The fourth electron miniband of a CdZnSe/ZnSe superlattice with eight layers in 31.5 nm

At zero in-plane momentum, an electron's envelope u(z) has H = −(d/dz) p (d/dz) + V, with p = (38.1/m) meV nm² for a relative mass m. These model layers repeat without end:

layer | material | d (nm) | V (meV) | m
1 | ZnSe | 1.5 | 250 | 0.16
2 | Cd0.3Zn0.7Se | 7 | 0 | 0.14
3 | ZnSe | 1.5 | 250 | 0.16
4 | Cd0.3Zn0.7Se | 6 | 0 | 0.14
5 | ZnSe | 1 | 250 | 0.16
6 | Cd0.3Zn0.7Se | 7 | 0 | 0.14
7 | ZnSe | 1.5 | 250 | 0.16
8 | Cd0.3Zn0.7Se | 6 | 0 | 0.14

Enclose miniband 4 for all Bloch vectors, in meV.

All bounds are rounded outwards (lower ones down, upper ones up). Widths, gaps and percentages come from the printed bounds.

A free (Neumann) cut lets u jump, so it can only lower the levels. A hard (Dirichlet) one forces u = 0, and can only raise them. Neither leaves any dependence on the Bloch vector. Cutting all eight interfaces leaves boxes with levels V + p(jπ/d)², from j = 0 if free and j = 1 if hard. Here p ≈ 238.13, 272, 238.13, 272, 238.13, 272, 238.13, 272 and pπ²/d² ≈ 1045, 54.8, 1045, 74.6, 2350, 54.8, 1045, 74.6. Rounded outwards, the free levels start 0, 0, 0, 0, 54 and the hard ones 55, 55, 75, 75, 220.

Cutting through the middles of layers 1, 3, 5 and 7 leaves four wells.

between layers | lowest free levels ≥ | lowest hard levels ≤
1 and 3 | 24.6, 99.8 | 37.8, 151.0
3 and 5 | 27.3, 117.7 | 51.2, 204.9
5 and 7 | 22.4, 95.2 | 39.6, 158.2
7 and 1 | 30.2, 122.7 | 48.6, 194.3

Sorted, these put miniband 4 in [30.2, 51.2] and miniband 5 above 95.2, which proves a gap between them.

Each level is certified by a count. A layer's solution with end values u and w gives ⟨H − E⟩ = a(u² + w²) − 2buw, where q = √(|E − V|/p), a = pq cot qd and b = pq/sin qd (hyperbolic if E < V). Adding these forms gives an exact Schur complement, a cyclic matrix in which neighbouring interfaces couple by −b (the last by +b if u is antiperiodic). So the levels below E number Σ ⌊qd/π⌋, over layers with E > V, plus that matrix's negative pivots (Wittrick–Williams).

By Floquet theory the bottom of miniband 4 is the fourth antiperiodic level. At E = 42.3, with p and q unrounded in the later columns:

layer | E − V | q | qd | a | b
1 | −207.7 | 0.9339 | 1.401 | 251.14 | 116.67
2 | 42.3 | 0.3943 | 2.760 | −267.19 | 287.93
3 | −207.7 | 0.9339 | 1.401 | 251.14 | 116.67
4 | 42.3 | 0.3943 | 2.366 | −109.31 | 153.17
5 | −207.7 | 0.9339 | 0.934 | 303.64 | 206.73
6 | 42.3 | 0.3943 | 2.760 | −267.19 | 287.93
7 | −207.7 | 0.9339 | 1.401 | 251.14 | 116.67
8 | 42.3 | 0.3943 | 2.366 | −109.31 | 153.17

From the interface before layer 1, the diagonal is 141.83, −16.05, −16.05, 141.83, 194.33, 36.45, −16.05, 141.83 and the corner entry 153.17. These rounded entries have pivots 142, −112, 724, 123, 3.6, −11720, −9.0, 29.5, of the same signs as the exact ones, so the count is 0 + 3 = 3 and the bottom is above 42.3.

The top of miniband 4 is the fourth periodic level. At E = 44.9:

layer | E − V | q | qd | a | b
1 | −205.1 | 0.9281 | 1.392 | 250.10 | 117.09
2 | 44.9 | 0.4062 | 2.843 | −359.52 | 376.13
3 | −205.1 | 0.9281 | 1.392 | 250.10 | 117.09
4 | 44.9 | 0.4062 | 2.437 | −130.05 | 170.68
5 | −205.1 | 0.9281 | 0.928 | 302.86 | 207.09
6 | 44.9 | 0.4062 | 2.843 | −359.52 | 376.13
7 | −205.1 | 0.9281 | 1.392 | 250.10 | 117.09
8 | 44.9 | 0.4062 | 2.437 | −130.05 | 170.68

From the interface before layer 1, the diagonal is 120.05, −109.42, −109.42, 120.05, 172.81, −56.66, −109.42, 120.05 and the corner entry −170.68. These rounded entries have pivots 120, −224, 523, 93.8, −138, 255, −664, −5.2, of the same signs as the exact ones, so the count is 0 + 4 = 4 and the top is below 44.9.

Bisecting on the same count gives the levels for each choice of cut:

cut at | bottom ≥ | top ≤ | excess over the last row's width | time
every interface | 0 | 75 | 2876% | –
every barrier | 30.2 | 51.2 | 733% | 0.4 s
middle of layer 1 only | 42.27 | 45.58 | 31% | 58 ms on average
middle of layer 2 only | 40.6 | 105.7 | 2483% | –
middle of layer 3 only | 41.54 | 45.97 | 76% | –
middle of layer 4 only | 41.5 | 104.7 | 2408% | –
middle of layer 5 only | 40.61 | 46.65 | 140% | –
middle of layer 6 only | 41.8 | 105.1 | 2412% | –
middle of layer 7 only | 41.41 | 45.17 | 49% | –
middle of layer 8 only | 40.9 | 105.8 | 2475% | –
no cut | 42.34 | 44.86 | – | 54 ms

The free cut in layer 5 loses about 1.7 at the bottom. Adding γu² just after it and subtracting γu² just before it changes nothing in the uncut crystal, but makes the bound 41.64 at γ = −320, 42.34 at γ = −640 and 42.12 at γ = −1300 meV nm. These γ are chosen from the uncut crystal's edge state, as about half, once and twice its p(du/dz)/u ≈ −641 there.

With no cut, the bottom is also at most 42.35 and the top at least 44.85, so the width lies in [2.50, 2.52]. Miniband 3 ends in [40.49, 40.50], so the gap below lies in [1.84, 1.86]. Miniband 5 starts in [105.75, 105.76], so the gap above lies in [60.89, 60.91].